The anatomy of a DQG certificate for chlorocyclobutadiene (C₄H₃Cl) with C2–H2 at 1.8 Å, (10e, 10o)

The model geometry is planar Cs, with these bond lengths in Å: C1–C2 1.33; C1–C4 1.56; C2–C3 1.55; C3–C4 1.33; C4–Cl 1.69; C1–H1 1.07; C2–H2 1.07; C3–H3 1.07. Angles: C4–C1–C2 89°, Cl–C4–C1 132°, H1–C1–C2 138°, H2–C2–C1 136°, H3–C3–C2 135°. From there C2–H2 is set to 1.8 Å, the pieces moving rigidly. H is the Coulomb Hamiltonian of 10 electrons in the 10 natural orbitals of a ¹A′ CASSCF/6-31G solution, with 17 inner orbitals (15 a′, 2 a″) kept full. This finite model is defined by its integrals in double precision, and its lower bounds say nothing about the continuum.

Orbitals (Cs labels; main atomic weights):
1 (a′): σ(C1–H1); H1 1s 41%, C1 2p 37%
2 (a′): σ(C2–C3); C3 2p 38%, C2 2p 34%
3 (a″): π(C–C); C3 2p 27%, C4 2p 26%, C2 2p 23%
4 (a′): σ(C2–H2); H2 1s 48%, C2 2p 37%
5 (a″): mixed π; C1 2p 28%, C2 2p 26%, C3 2p 23%
6 (a″): mixed π; C2 2p 28%, C1 2p 27%, C4 2p 22%
7 (a′): σ*(C2–H2); H2 1s 51%, C2 2p 29%
8 (a″): π*(C–C); C3 2p 28%, C4 2p 26%, C2 2p 23%
9 (a′): σ*(C2–C3); C2 2p 39%, C3 2p 32%
10 (a′): σ*(C1–H1); H1 1s 55%, C1 2s 21%

The determinant Φ with occupations |2222200000⟩ lies at −612.3129 hartree. E is H's lowest singlet eigenvalue, in millihartree (mEh) from there, and −E will be called the correlation energy. Which spin and symmetry blocks of the D, Q and G conditions carry the lower bound, and which squares hold its slack?

Energy bounds are rounded outwards (lower ones down, upper ones up). The gaps and percentages that follow come from the printed numbers, except the channels' shares in Φ and Ψ, which are rounded to add up to 100%.

⟨H⟩ is linear in the one- and two-electron density matrices (the moments), so its minimum under conditions that every state obeys is a lower bound, here certified in interval arithmetic. The minimizing moments are called the optimum. With annihilators a, occupations n = a†a and their total N, ⟨B†B⟩ ≥ 0 for any linear combination B of monomials aa (D), a†a† (Q) or a†a (G). The moments are spin-invariant, and obey the sum rules ⟨X(N − 10)⟩ = ⟨XS_z⟩ = 0 for X = 1 or a†a. So the 10 electrons form 15 singlet and 30 triplet pairs, as do the 10 holes. The singlet operators are P(p,q) = (a_p↑a_q↓ + a_q↑a_p↓)/√2, P(p,p) = a_p↑a_p↓ and C(p,q) = (a†_p↑a_q↑ + a†_p↓a_q↓)/√2, and the triplets are represented by R(p,q) = a_p↑a_q↑ and M(p,q) = a†_p↑a_q↓. Each condition thus splits into a singlet and a triplet channel, which are matrices with a row for each operator.

Full CI (9,772 ¹A′ functions) gives a state Ψ with the leading weights |2222200000⟩ 0.780, |2220202000⟩ 0.052, |2222020000⟩ 0.050, |2212110100⟩ 0.043, |2222000200⟩ 0.0081, |2202220000⟩ 0.0077 and occupations 1.982, 1.967, 1.913, 1.861, 1.802, 0.197, 0.141, 0.089, 0.030, 0.018. Ψ proves E ≤ −174.8 and is numerically exact, so a lower bound's gap to that is its own slack. DQG gives E ≥ −198.3 in 1.2 s, a gap of 23.5 mEh, or 13% of the correlation energy.

The multipliers found write H − L = Σ w B†B, with L the bound and w ≥ 0 in mEh, up to the sum rules and the spin average. So in Φ the squares add up to −L = 198.3 mEh. These are the largest, with the leading terms of each normalized B (all such details are uncertified).
block | terms of B that annihilate Φ | its other terms | w | ⟨B†B⟩ in Φ | product
G singlet A′ | 0.61 C(4,7) + 0.37 C(7,7) − 0.26 C(9,9) + … | 0.39 C(4,4) − 0.25 C(2,2) + 0.18 C(7,4) − 0.10 C(1,1) + … | 659 | 0.041 | 27.0
G singlet A′ | 0.67 C(2,9) − 0.27 C(6,8) + 0.27 C(7,7) + … | 0.27 C(4,4) − 0.11 C(3,3) + 0.10 C(9,2) − 0.08 C(6,5) − 0.07 C(2,2) + … | 1052 | 0.023 | 24.2
G singlet A′ | 0.88 C(1,10) − 0.22 C(5,8) + 0.21 C(3,6) + … | −0.12 C(4,4) + 0.10 C(5,5) + 0.09 C(10,1) + 0.09 C(3,3) − 0.08 C(8,5) + … | 825 | 0.024 | 19.8
G singlet A′ | 0.43 C(3,8) + 0.32 C(3,6) − 0.29 C(5,8) + … | 0.21 C(3,3) − 0.14 C(1,1) + 0.14 C(5,5) − 0.11 C(2,2) − 0.10 C(6,5) + … | 480 | 0.038 | 18.2
That is 45% of the sum.

In Ψ they add up to the gap, and the bound would be exact if every B annihilated Ψ. These are the largest there.
block | terms of B that annihilate Φ | its other terms | w | ⟨B†B⟩ in Ψ | product
G singlet A″ | 0.45 C(2,6) − 0.38 C(5,9) − 0.36 C(8,9) + … | 0.07 C(6,2) + 0.04 C(8,4) − 0.04 C(7,5) − 0.03 C(6,4) − 0.03 C(9,5) + … | 191 | 0.0085 | 1.62
G singlet A′ | 0.67 C(2,9) − 0.27 C(6,8) + 0.27 C(7,7) + … | 0.27 C(4,4) − 0.11 C(3,3) + 0.10 C(9,2) − 0.08 C(6,5) − 0.07 C(2,2) + … | 1052 | 0.0012 | 1.26
G singlet A′ | 0.52 C(10,10) − 0.30 C(9,9) − 0.25 C(5,8) + … | 0.51 C(1,1) − 0.27 C(2,2) − 0.13 C(4,4) + … | 1377 | 0.00085 | 1.17
G singlet A″ | 0.45 C(8,10) − 0.38 C(6,10) + 0.38 C(1,5) + … | 0.03 C(6,2) − 0.02 C(9,5) + 0.02 C(8,4) − 0.01 C(7,5) − 0.01 C(6,4) + … | 164 | 0.0066 | 1.08
That is 22% of the sum.

Each channel's share of those two sums, over all its squares before rounding, and the bound without it:
channel | rows | in Φ | in Ψ | E ≥ without it | factor on the gap
D singlet | 55 | 8% | 6% | −204.3 | ×1.26
D triplet | 45 | < 1% | 5% | −199.5 | ×1.05
Q singlet | 55 | 8% | 7% | −204.7 | ×1.27
Q triplet | 45 | < 1% | 7% | −198.9 | ×1.03
G singlet | 100 | 62% | 57% | −1269 | ×46.6
G triplet | 100 | 22% | 18% | −217.1 | ×1.80

Without the G singlet, the optimum violates G, for example on orbitals 9 [σ*(C2–C3)] and 10 [σ*(C1–H1)]. Take B₁ = a†₉↑a₁₀↑ and B₂ = a†₉↓a₁₀↓.
rounded mean of | Ψ | optimum
B₁†B₁ = (1−n₉↑)n₁₀↑ = n₁₀↑ − n₉↑n₁₀↑ | 0.009 | −0.062
B₂†B₂ = (1−n₉↓)n₁₀↓ = n₁₀↓ − n₉↓n₁₀↓ | 0.009 | −0.062
B₁†B₂ = a†₁₀↑a₉↑a†₉↓a₁₀↓ = −a†₉↓a†₁₀↑a₁₀↓a₉↑ | 0.000 | −0.159
The last column's −0.062 for B₁ is already impossible, and the cross term makes it worse. For B = B₁ + B₂, ⟨B†B⟩ = −0.062 − 0.062 − 2×0.159 = −0.442, against 0.018 in Ψ.

Without the G triplet, the optimum violates G, for example on orbitals 4 [σ(C2–H2)], 5, 6 [mixed π] and 7 [σ*(C2–H2)]. Take B₁ = a†₇↑a₄↓, B₂ = a†₆↑a₅↓ and B₃ = a†₄↑a₇↓.
rounded mean of | Ψ | optimum
B₁†B₁ = n₄↓(1−n₇↑) = n₄↓ − n₄↓n₇↑ | 0.926 | 0.923
B₂†B₂ = n₅↓(1−n₆↑) = n₅↓ − n₅↓n₆↑ | 0.879 | 0.845
B₃†B₃ = (1−n₄↑)n₇↓ = n₇↓ − n₄↑n₇↓ | 0.066 | 0.072
B₁†B₂ = a†₄↓a₇↑a†₆↑a₅↓ = −a†₄↓a†₆↑a₇↑a₅↓ | 0.022 | 0.026
B₁†B₃ = a†₄↓a₇↑a†₄↑a₇↓ = −a†₄↑a†₄↓a₇↓a₇↑ | 0.239 | 0.255
B₂†B₃ = a†₅↓a₆↑a†₄↑a₇↓ = −a†₄↑a†₅↓a₇↓a₆↑ | 0.043 | 0.146
For B = B₁ + B₂ − 4B₃, the last column gives ⟨B†B⟩ = 0.923 + 0.845 + 16×0.072 + 2×0.026 − 8×0.255 − 8×0.146 = −0.236, against 0.649 in Ψ.

Without the Q singlet, the optimum violates Q, for example on orbitals 2 [σ(C2–C3)], 4 [σ(C2–H2)] and 7 [σ*(C2–H2)]. Take B₁ = a†₇↑a†₇↓, B₂ = a†₄↑a†₄↓ and B₃ = a†₂↑a†₂↓.
rounded mean of | Ψ | optimum
B₁†B₁ = (1−n₇↑)(1−n₇↓) = 1 − n₇↑ − n₇↓ + n₇↑n₇↓ | 0.922 | 0.912
B₂†B₂ = (1−n₄↑)(1−n₄↓) = 1 − n₄↑ − n₄↓ + n₄↑n₄↓ | 0.063 | 0.066
B₃†B₃ = (1−n₂↑)(1−n₂↓) = 1 − n₂↑ − n₂↓ + n₂↑n₂↓ | 0.011 | 0.017
B₁†B₂ = a₇↓a₇↑a†₄↑a†₄↓ = a†₄↑a†₄↓a₇↓a₇↑ | −0.239 | −0.252
B₁†B₃ = a₇↓a₇↑a†₂↑a†₂↓ = a†₂↑a†₂↓a₇↓a₇↑ | −0.014 | −0.068
B₂†B₃ = a₄↓a₄↑a†₂↑a†₂↓ = a†₂↑a†₂↓a₄↓a₄↑ | 0.003 | −0.011
For B = B₁ + 3B₂ + 2B₃, the last column gives ⟨B†B⟩ = 0.912 + 9×0.066 + 4×0.017 − 6×0.252 − 4×0.068 − 12×0.011 = −0.342, against 0.079 in Ψ.

Without the D singlet, the optimum violates D, for example on orbitals 5, 6 [mixed π] and 9 [σ*(C2–C3)]. Take B₁ = a₅↓a₅↑, B₂ = a₆↓a₆↑ and B₃ = a₉↓a₉↑.
rounded mean of | Ψ | optimum
B₁†B₁ = n₅↑n₅↓ | 0.870 | 0.820
B₂†B₂ = n₆↑n₆↓ | 0.067 | 0.080
B₃†B₃ = n₉↑n₉↓ | 0.009 | 0.014
B₁†B₂ = a†₅↑a†₅↓a₆↓a₆↑ | −0.221 | −0.241
B₁†B₃ = a†₅↑a†₅↓a₉↓a₉↑ | −0.005 | −0.061
B₂†B₃ = a†₆↑a†₆↓a₉↓a₉↑ | 0.003 | −0.014
For B = B₁ + 2B₂ + 2B₃, the last column gives ⟨B†B⟩ = 0.820 + 4×0.080 + 4×0.014 − 4×0.241 − 4×0.061 − 8×0.014 = −0.124, against 0.294 in Ψ.

Without the D triplet, the optimum violates D, for example on orbitals 3 [π(C–C)], 4 [σ(C2–H2)], 5, 6 [mixed π], 7 [σ*(C2–H2)] and 8 [π*(C–C)]. Take B₁ = a₆↑a₃↑, B₂ = a₈↑a₅↑ and B₃ = a₇↑a₄↑.
rounded mean of | Ψ | optimum
B₁†B₁ = n₃↑n₆↑ | 0.0703 | 0.0964
B₂†B₂ = n₅↑n₈↑ | 0.0156 | 0.0092
B₃†B₃ = n₄↑n₇↑ | 0.0049 | 0.0080
B₁†B₂ = a†₃↑a†₆↑a₈↑a₅↑ | 0.0287 | 0.0303
B₁†B₃ = a†₃↑a†₆↑a₇↑a₄↑ | −0.0004 | 0.0011
B₂†B₃ = a†₅↑a†₈↑a₇↑a₄↑ | 0.0006 | 0.0049
For B = B₁ − 3B₂ + B₃, the last column gives ⟨B†B⟩ = 0.0964 + 9×0.0092 + 0.0080 − 6×0.0303 + 2×0.0011 − 6×0.0049 = −0.0218, against 0.0390 in Ψ.

Dropping a single symmetry block of G gives these lower bounds, and factors on the gap.
symmetry | rows | singlet | triplet
A′ | 52 | −1253 (×45.9) | −216.9 (×1.79)
A″ | 48 | −209.2 (×1.46) | −198.3 (×1.00)